A correlation in the spin-1 Ising antiferromagnet in a field on the prismatic pentagonal lattice

The infinite prismatic pentagonal lattice has sites A, B and C in each cell (x,y). The bonds are A–B, A–B(−1,0), A–C(0,−1), B–C, C–C(1,0) and their translates, where a bare letter means cell 0. Each site has a spin σ = +1, 0 or −1. The Boltzmann weight has a factor (1/2)^(σᵢσⱼ) for each bond and 5^σᵢ for each site. Bound ⟨σᵢσⱼ⟩ on sites A and C(0,−1), averaged over the lattice's symmetries, in any periodic Gibbs state.

Bounds are rounded outwards (lower ones down, upper ones up), and the gaps between them come from the printed numbers.

Averaging over lattice symmetries keeps a state Gibbs. In a Gibbs state any finite set of free sites has Boltzmann probabilities given its boundary (the Dobrushin–Lanford–Ruelle equations), but the boundary's distribution is unknown. So any quantity's average lies between its least and greatest conditional mean, and terms that average to zero by symmetry may be added to it first. The tables give these conditional means, with one boundary state for each distinct row of means, and in each ⟨X⟩ is the wanted average.

Let site 0 = A be free, with the boundary 1 = B, 2 = B(−1,0), 3 = C(0,−1). Take X = σ₀σ₃, Y = σ₀ and V = (σ₁ + σ₂)/2. By symmetry ⟨Y⟩ = ⟨V⟩.
boundary | odds +:0:− | X | Y | V | X + (2/7)(Y − V) | X − (5/13)(Y − V)
+++ | 25:40:64 | −13/43 | −13/43 | 1 | −0.674 | 0.199
++0 | 25:20:16 | 0 | 9/61 | 1 | −0.244 | 0.328
++− | 25:10:4 | −7/13 | 7/13 | 1 | −0.670 | −0.361
+0+ | 25:20:16 | 9/61 | 9/61 | 1/2 | 0.047 | 0.283
+00 | 25:10:4 | 0 | 7/13 | 1/2 | 0.011 | −0.015
+0− | 25:5:1 | −24/31 | 24/31 | 1/2 | −151/217 | −0.880
+−+ | 25:10:4 | 7/13 | 7/13 | 0 | 0.692 | 56/169
+−0 | 25:5:1 | 0 | 24/31 | 0 | 0.221 | −0.298
+−− | 100:10:1 | −33/37 | 33/37 | 0 | −0.637 | −1.235
0−+ | 25:5:1 | 24/31 | 24/31 | −1/2 | 1.138 | 0.284
0−0 | 100:10:1 | 0 | 33/37 | −1/2 | 0.398 | −0.535
0−− | 400:20:1 | −0.948 | 399/421 | −1/2 | −0.534 | −1.505
−−+ | 100:10:1 | 33/37 | 33/37 | −1 | 1.432 | 0.164
−−0 | 400:20:1 | 0 | 399/421 | −1 | 0.556 | −0.749
−−− | 1600:40:1 | −0.9744 | 533/547 | −1 | −0.410 | −1.734
X + (2/7)(Y − V) is least at +0−, so ⟨X⟩ ≥ −151/217. X − (5/13)(Y − V) is greatest at +−+, so ⟨X⟩ ≤ 56/169.

Let site 0 = C be free, with the boundary 1 = A(0,1), 2 = B, 3 = C(1,0), 4 = C(−1,0). Take X = (σ₀σ₁ + σ₀σ₂)/2, Y = σ₀ and V = (σ₃ + σ₄)/2. By symmetry ⟨Y⟩ = ⟨V⟩.
boundary | odds +:0:− | X | Y | V | X + (1/8)(Y − V) | X − (3/10)(Y − V)
++++ | 25:80:256 | −231/361 | −231/361 | 1 | −305/361 | −0.148
+++0 | 25:40:64 | −13/43 | −13/43 | 1/2 | −0.403 | −0.062
+++− | 25:20:16 | 9/61 | 9/61 | 0 | 0.166 | 0.103
++0− | 25:10:4 | 7/13 | 7/13 | −1/2 | 0.668 | 0.227
++−− | 25:5:1 | 24/31 | 24/31 | −1 | 0.996 | 0.242
+0++ | 25:40:64 | −13/86 | −13/43 | 1 | −0.314 | 0.240
+0+0 | 25:20:16 | 9/122 | 9/61 | 1/2 | 0.030 | 0.180
+0+− | 25:10:4 | 7/26 | 7/13 | 0 | 0.337 | 0.108
+00− | 25:5:1 | 12/31 | 24/31 | −1/2 | 0.546 | 0.005
+0−− | 100:10:1 | 33/74 | 33/37 | −1 | 0.682 | −0.122
+−++ | 25:20:16 | 0 | 9/61 | 1 | −0.107 | 78/305
+−+0 | 25:10:4 | 0 | 7/13 | 1/2 | 0.005 | −0.012
+−+− | 25:5:1 | 0 | 24/31 | 0 | 0.097 | −0.232
+−0− | 100:10:1 | 0 | 33/37 | −1/2 | 0.174 | −0.418
+−−− | 400:20:1 | 0 | 399/421 | −1 | 0.243 | −0.584
0−++ | 25:10:4 | −7/26 | 7/13 | 1 | −0.327 | −0.131
0−+0 | 25:5:1 | −12/31 | 24/31 | 1/2 | −0.353 | −0.469
0−+− | 100:10:1 | −33/74 | 33/37 | 0 | −0.334 | −0.714
0−0− | 400:20:1 | −0.474 | 399/421 | −1/2 | −0.293 | −0.908
0−−− | 1600:40:1 | −0.4872 | 533/547 | −1 | −0.240 | −1.080
−−++ | 25:5:1 | −24/31 | 24/31 | 1 | −0.802 | −0.706
−−+0 | 100:10:1 | −33/37 | 33/37 | 1/2 | −0.843 | −1.009
−−+− | 400:20:1 | −0.9477 | 399/421 | 0 | −0.829 | −1.232
−−0− | 1600:40:1 | −0.9744 | 533/547 | −1/2 | −0.790 | −1.417
−−−− | 6400:80:1 | −0.98735 | 0.98735 | −1 | −0.739 | −1.584
X + (1/8)(Y − V) is least at ++++, so ⟨X⟩ ≥ −305/361. X − (3/10)(Y − V) is greatest at +−++, so ⟨X⟩ ≤ 78/305.

Using every such identity gives a linear program for the boundary states' probabilities. Each row below adds one set of free sites, which replaces any that it contains. Gaps are relative to |⟨σᵢσⱼ⟩|, which is 0.122 at the Monte Carlo estimate.
region added | unknowns | ⟨σᵢσⱼ⟩ ≥ | ⟨σᵢσⱼ⟩ ≤ | gap | time
each single site | 54 | −0.482 | 0.110 | 485% | 0.02 s
B(−1,0), A | 81 | −0.229 | 0.021 | 205% | 0.02 s
C(0,−1), A | 180 | −0.193 | 0.003 | 161% | 0.03 s
C, C(1,0) | 396 | −0.190 | −0.005 | 152% | 0.08 s
A, B, A(1,0) | 486 | −0.159 | −0.058 | 83% | 0.2 s
B(0,−1), C(0,−1), A | 567 | −0.157 | −0.068 | 73% | 0.2 s
C(0,−1), A, B, A(1,0) | 1,161 | −0.147 | −0.085 | 51% | 3 s
C(0,−1), C(1,−1), A, B, A(1,0) | 1,350 | −0.142 | −0.088 | 44% | 5 s

In row 4, the range is [−0.618, 0.848] from one region and its own symmetries alone, [−0.431, 0.065] with identities between single sites and [−0.198, 0.003] with those between pairs. The largest shifts, in total variation, that each neighbour alone can cause in a site's distribution sum to as much as 4×250/559 ≈ 1.79, so Dobrushin's criterion does not apply. With the weight (1/2)^(σᵢσⱼ) changed to w^(σᵢσⱼ), row 4 gives [−0.748, −0.186] at w = 1/5, [−0.510, −0.128] at w = 1/3, [0.128, 0.176] at w = 2/3 and [0.343, 0.351] at w = 4/5.